Which solvable potential comes closest to an attractive power law in two dimensions?

In the continuum in two dimensions, H = −∇² + V(r) (ħ = 1, mass ½), with V(r) = −1/r^(3/2). With n radial nodes, bound the levels (n = 0, |m| = 1), (n = 0, |m| = 2), (n = 0, m = 0) and (n = 1, m = 0) by pointwise comparison with solvable potentials. Errors, in brackets, are relative to the binding energy.

Bounds are rounded outwards (lower ones down, upper ones up). Errors and the gap come from the printed numbers.

Let U be V plus the centrifugal term. If U − W ≥ c everywhere, min–max puts each level above c plus W's level, and U − W ≤ c puts it below. Each c is proved in interval arithmetic, for rounded parameters. Only some of the forms tried are listed. On each side the last is the best, leaving aside any that barely improves on a simpler one. Errors are measured from the middle of the node count's interval.

For n = 0, |m| = 1, U = −1/r^(3/2) + 0.75/r², and a validated node count gives −0.01781 < E < −0.01780.
- The Kratzer form, W = s(s − 1)/r² − b/r, has the level −b²/(2n + 2s)². With s = 0.94 and b = 0.31: W = −0.0564/r² − 0.31/r and U − W ≥ −0.00001, tightest at r ≈ 2.6 and ∞. Adding −(0.31/1.88)² ≈ −0.02719 gives E ≥ −0.0272 (53%).
- The Eckart form, W = s(s − 1)α²/sinh²(αr) − bα coth(αr), has the level −b²/(2n + 2s)² − α²(n + s)² if b > 2α(n + s)². With α = 0.099, s = 1.15 and b = 0.488: W = 0.0016906725/sinh²(0.099r) − 0.048312 coth(0.099r) and U − W ≥ 0.0384, tightest at r ≈ 2.0 and 9.8. Adding −(0.488/2.3)² − 0.11385² ≈ −0.05798 gives E ≥ −0.0196 (10%).
- Coulomb, with s = 1.5 and b = 0.502: W = 0.75/r² − 0.502/r and U − W ≤ 0.01875, tightest at r ≈ 8.9. Adding −(0.502/3)² ≈ −0.02800 gives E ≤ −0.0092 (48%).
- Eckart, with α = 0.067, s = 1.5 and b = 0.614: W = 0.00336675/sinh²(0.067r) − 0.041138 coth(0.067r) and U − W ≤ 0.04115, tightest at r ≈ 6.8 and ∞. Adding −(0.614/3)² − 0.1005² ≈ −0.05199 gives E ≤ −0.0108 (39%).
- From above, the search found no gain from moving s away from 1.5 in the Coulomb form.
The gap is 49%. This is how far the two best curves lie from U:
r | 2 | 4.4 | 8.6 | 15 | 25
probability inside r | 2% | 15% | 50% | 84% | 98%
Eckart, below | 0.0002 | 0.0015 | 0.0001 | 0.0009 | 0.0038
Eckart, above | 0.0847 | 0.0048 | 0.0006 | 0.0036 | 0.0043

For n = 0, |m| = 2, U = −1/r^(3/2) + 3.75/r², and a validated node count gives −0.0006285 < E < −0.0006284.
- Kratzer, with s = 1.51 and b = 0.0839: W = 0.7701/r² − 0.0839/r and U − W ≥ 0, tightest at r ≈ 36 and ∞. Adding −(0.0839/3.02)² ≈ −0.0007718 gives E ≥ −0.000772 (23%).
- Eckart, with α = 0.0098, s = 1.91 and b = 0.143: W = 0.000166927124/sinh²(0.0098r) − 0.0014014 coth(0.0098r) and U − W ≥ 0.0011056, tightest at r ≈ 27 and 83. Adding −(0.143/3.82)² − 0.018718² ≈ −0.0017517 gives E ≥ −0.000647 (3.0%).
- Coulomb, with s = 2.5 and b = 0.181: W = 3.75/r² − 0.181/r and U − W ≤ 0.0008785, tightest at r ≈ 69. Adding −(0.181/5)² ≈ −0.0013104 gives E ≤ −0.000431 (31%).

For n = 0, m = 0, U = −1/r^(3/2) − 0.25/r², and a validated node count gives −88.35 < E < −88.34.
- The search found no useful lower bound of this kind.
- Coulomb, with s = 0.5 and b = 4.49: W = −0.25/r² − 4.49/r and U − W ≤ 13.42, tightest at r ≈ 0.11. Adding −(4.49/1)² ≈ −20.16 gives E ≤ −6.7 (92%).

For n = 1, m = 0, U = −1/r^(3/2) − 0.25/r², and a validated node count gives −0.2011 < E < −0.2010.
- The search found no useful lower bound of this kind.
- Coulomb, with s = 0.5 and b = 0.502: W = −0.25/r² − 0.502/r and U − W ≤ 0.0188, tightest at r ≈ 8.9. Adding −(0.502/3)² ≈ −0.0280 gives E ≤ −0.009 (96%).

By these comparisons, the step from (n = 0, |m| = 1) up to (n = 0, |m| = 2) is between 0.0101 and 0.0192.